Young-diagram inequalities for the SU(4) isosceles triangular tube

For each n ∈ ℤ, the sites aₙ, bₙ and cₙ have four states (colours), P swaps two sites, and

H = Σₙ [4 [P(aₙ, aₙ₊₁) + P(bₙ, bₙ₊₁) + P(cₙ, cₙ₊₁)] + 3 [P(aₙ, bₙ) + P(bₙ, cₙ)] + 2 P(aₙ, cₙ)].

Bound the ground-state energy per cell, e, in exact rationals.

Bounds are rounded outwards (lower ones down, upper ones up), but values after ≈ are rounded to the nearest. The gap and percentages come from the printed bounds.

Averaged over n, let x = ⟨P(aₙ, aₙ₊₁) + P(cₙ, cₙ₊₁)⟩/2, y = ⟨P(bₙ, bₙ₊₁)⟩, z = ⟨P(aₙ, bₙ) + P(bₙ, cₙ)⟩/2 and u = ⟨P(aₙ, cₙ)⟩, so that e = 8x + 4y + 6z + 2u. A block here is two groups of sites, with one coupling inside each and one between them. The sum P(A) of all swaps in a group equals Σ(column − row) over the boxes of its Young diagram, which has at most four rows and is written by row lengths. The swaps across are P(A; B) = P(A ∪ B) − P(A) − P(B), and α⊗β → γ gives the diagrams of A, B and A ∪ B. A block's lowest level, averaged over its images under the lattice's symmetries, is a linear inequality on the means, and a linear program combines these.

Single bonds give x ≥ −1, y ≥ −1, z ≥ −1 and u ≥ −1, so e ≥ −8 − 4 − 6 − 2 = −20. Such blocks of three or four gain nothing in x, y, z and u alone.

Blocks of five sites:
- P(a₁, b₂, c₂, a₃; a₂) is least for [211]⊗[1] → [2111], at −5 + 2 = −3, so 2x + z + u ≥ −3 (the last optimum had −4).
- P(b₁, a₂, c₂, b₃; b₂) is least for [211]⊗[1] → [2111], at −5 + 2 = −3, so y + z ≥ −3/2 (was −2).
Then e = 4x + 2(2x + z + u) + 4(y + z) ≥ −4 − 6 − 6 = −16. An optimal point is x = −1, y = −1, z = −1/2, u = −1/2. Such blocks of six gain nothing in x, y, z and u alone.

Bring in the uncoupled p = ⟨P(aₙ, bₙ₊₁) + P(bₙ, aₙ₊₁) + P(bₙ, cₙ₊₁) + P(cₙ, bₙ₊₁)⟩/4 and q = ⟨P(aₙ, aₙ₊₂) + P(cₙ, cₙ₊₂)⟩/2, which must cancel in the end:
- 2P(b₁, c₁, a₂; a₁, b₂) − P(a₁, b₂) is least for [111]⊗[2] → [2111], at 2(−5 + 3 − 1) − 1 = −7, tied with [21]⊗[11] → [2111] and [21]⊗[2] → [221], so 2x + 2y + 4z + 2u + p ≥ −7.
- P(b₁, c₁, a₂, a₃; a₁, b₂) is least for [211]⊗[2] → [2211], at −5 + 2 − 1 = −4, tied with [22]⊗[11] → [2211], [22]⊗[2] → [222] and [31]⊗[11] → [3111], so x + y + 2z + u + 2p + q ≥ −4.
- 3P(a₁, b₂, a₃; a₂) − P(a₁, b₂, a₃) is least for [111]⊗[1] → [1111], at 3(−6 + 3) − (−3) = −6, tied with [21]⊗[1] → [211] and [3]⊗[1] → [31], so 6x + 3z − 2p − q ≥ −6.
- 2P(c₁, b₂; b₁) − P(c₁, b₂) is least for [11]⊗[1] → [111], at 2(−3 + 1) − (−1) = −3, tied with [2]⊗[1] → [21], so 2y + 2z − p ≥ −3.
Then e = (1/7)(2x + 2y + 4z + 2u + p) + (6/7)(x + y + 2z + u + 2p + q) + (6/7)(2x + z + u) + (6/7)(6x + 3z − 2p − q) + (18/7)y + (1/7)(2y + 2z − p) ≥ −1 − 24/7 − 18/7 − 36/7 − 18/7 − 3/7 = −106/7 ≈ −15.1429. An optimal point is x = −6/7, y = −1, z = −3/7, u = −6/7, p = 1/7, q = −5/7.

Bring in the uncoupled r = ⟨P(aₙ, cₙ₊₁) + P(cₙ, aₙ₊₁)⟩/2 and t = ⟨P(bₙ, bₙ₊₂)⟩, which must cancel in the end:
- P(a₁, b₁, c₁, a₂, b₂, c₂) is least in [2211], at −1 − 2 − 3 + 1 = −5, so 2x + y + 4z + 2u + 4p + 2r ≥ −5.
- 2P(b₁, a₂, a₃; a₁, b₂) − P(a₁, b₂) is least for [111]⊗[2] → [2111], at 2(−5 + 3 − 1) − 1 = −7, tied with [21]⊗[11] → [2111] and [21]⊗[2] → [221], so 2x + 2y + 4z + p + 2q ≥ −7.
- 2P(c₁, b₂, b₃; b₁, c₂) − P(b₁, c₂) is least for [111]⊗[2] → [2111], at 2(−5 + 3 − 1) − 1 = −7, tied with [21]⊗[11] → [2111] and [21]⊗[2] → [221], so 2x + 2y + 4z + p + 2t ≥ −7.
- 3P(a₁, c₂, a₃; a₂) − P(a₁, c₂, a₃) is least for [111]⊗[1] → [1111], at 3(−6 + 3) − (−3) = −6, tied with [21]⊗[1] → [211] and [3]⊗[1] → [31], so 6x + 3u − q − 2r ≥ −6.
- 2P(c₁, a₂, a₃; a₁, c₂) − P(a₁, c₂) is least for [111]⊗[2] → [2111], at 2(−5 + 3 − 1) − 1 = −7, tied with [21]⊗[11] → [2111] and [21]⊗[2] → [221], so 4x + 4u + 2q + r ≥ −7.
- 3P(b₁, a₂, b₃; b₂) − P(b₁, a₂, b₃) is least for [111]⊗[1] → [1111], at 3(−6 + 3) − (−3) = −6, tied with [21]⊗[1] → [211] and [3]⊗[1] → [31], so 6y + 3z − 2p − t ≥ −6.
- 2P(b₁, b₃; b₂) − P(b₁, b₃) is least for [11]⊗[1] → [111], at 2(−3 + 1) − (−1) = −3, tied with [2]⊗[1] → [21], so 4y − t ≥ −3.
Then e = (76/291)(2x + y + 4z + 2u + 4p + 2r) + (3382/9603)(2x + 2y + 4z + p + 2q) + (2534/9603)(2x + 2y + 4z + p + 2t) + (6074/9603)(6x + 3z − 2p − q) + (346/1067)(6x + 3u − q − 2r) + (404/3201)(4x + 4u + 2q + r) + (1900/9603)(6y + 3z − 2p − t) + (32/97)(4y − t) ≥ −380/291 − 23674/9603 − 17738/9603 − 12148/3201 − 2076/1067 − 2828/3201 − 3800/3201 − 96/97 = −4196/291 ≈ −14.4192. An optimal point is x = −281/291, y = −281/291, z = −103/291, u = −103/291, p = 1/291, q = −251/291, r = 1/291, t = −251/291.

All two-group blocks of up to six among seven consecutive sites (ordered a₁, b₁, c₁, a₂, …), with 10 unknowns, give e ≥ −1772/123 ≈ −14.4065 from 10 inequalities, a separate certificate that is not printed. The uncoupled p, q, r and t were picked with hindsight, by trying subsets of the means in this program's certificate.

From above, take products of antisymmetrized blocks. A swap is −1 inside one, and between blocks its mean is the chance of equal colours. Periods of 1, 2, 3 and 4 cells were searched.
- Single sites, repeated every two cells: give colour 1 to a₁, b₂, colour 2 to b₁, a₂, colour 3 to c₁ and colour 4 to c₂. Then x = 0, y = 0, z = 0 and u = 0, so e ≤ 0.
- Pairs, repeated every four cells: antisymmetrize a₁a₂ in colours {1, 2}, b₁b₂ in colours {3, 4}, c₁c₂ in colours {1, 2}, a₃a₄ in colours {3, 4}, b₃b₄ in colours {1, 2} and c₃c₄ in colours {3, 4}. Then x = (−4×1 + 4×0)/8 = −1/2, y = (−2×1 + 2×0)/4 = −1/2, z = 0 and u = 1/2, so e ≤ −5.
- Up to four sites, repeated every four cells: antisymmetrize a₁b₁c₁c₂ in a singlet, a₂b₂a₃b₃ in a singlet and c₃a₄b₄c₄ in a singlet. Then x = (5×1/4 − 3×1)/8 = −7/32, y = (3×1/4 − 1)/4 = −1/16, z = (−6×1 + 2×1/4)/8 = −11/16 and u = (−2×1 + 2×1/4)/4 = −3/8, so e ≤ −55/8 = −6.875.

Numerically, weighted clusters of 8 sites certify e ≥ −13.071 (0.8 s for the best cluster tried), and a matrix-product state of bond dimension 32 certifies e ≤ −9.336 (21 s). The gap between the rational bounds −1772/123 (from all two-group blocks) and −55/8 is 7.53, about 53% of the best upper bound's depth below the infinite-temperature energy of 5.

The matrix-product state has x = −0.468, y = −0.356, z = −0.597, u = −0.295, p = 0.125, q = 0.084, r = 0.285 and t = 0.176 (uncertified).

With coupling J on the u bonds, e = 8x + 4y + 6z + Ju. Keep to coupled pairs. Other blocks then matter too:
- 2P(a₁, c₁; b₁) − P(a₁, c₁) is least for [11]⊗[1] → [111], at 2(−3 + 1) − (−1) = −3, tied with [2]⊗[1] → [21], so 4z − u ≥ −3.

J | optimal x, y, z, u | e ≥
0 to 2 | −1, −7/10, −4/5, −1/5 | −78/5 − (1/5)J
2 to 4 | −1, −1, −1/2, −1/2 | −15 − (1/2)J
4 to 16 | −3/4, −1, −1/2, −1 | −13 − J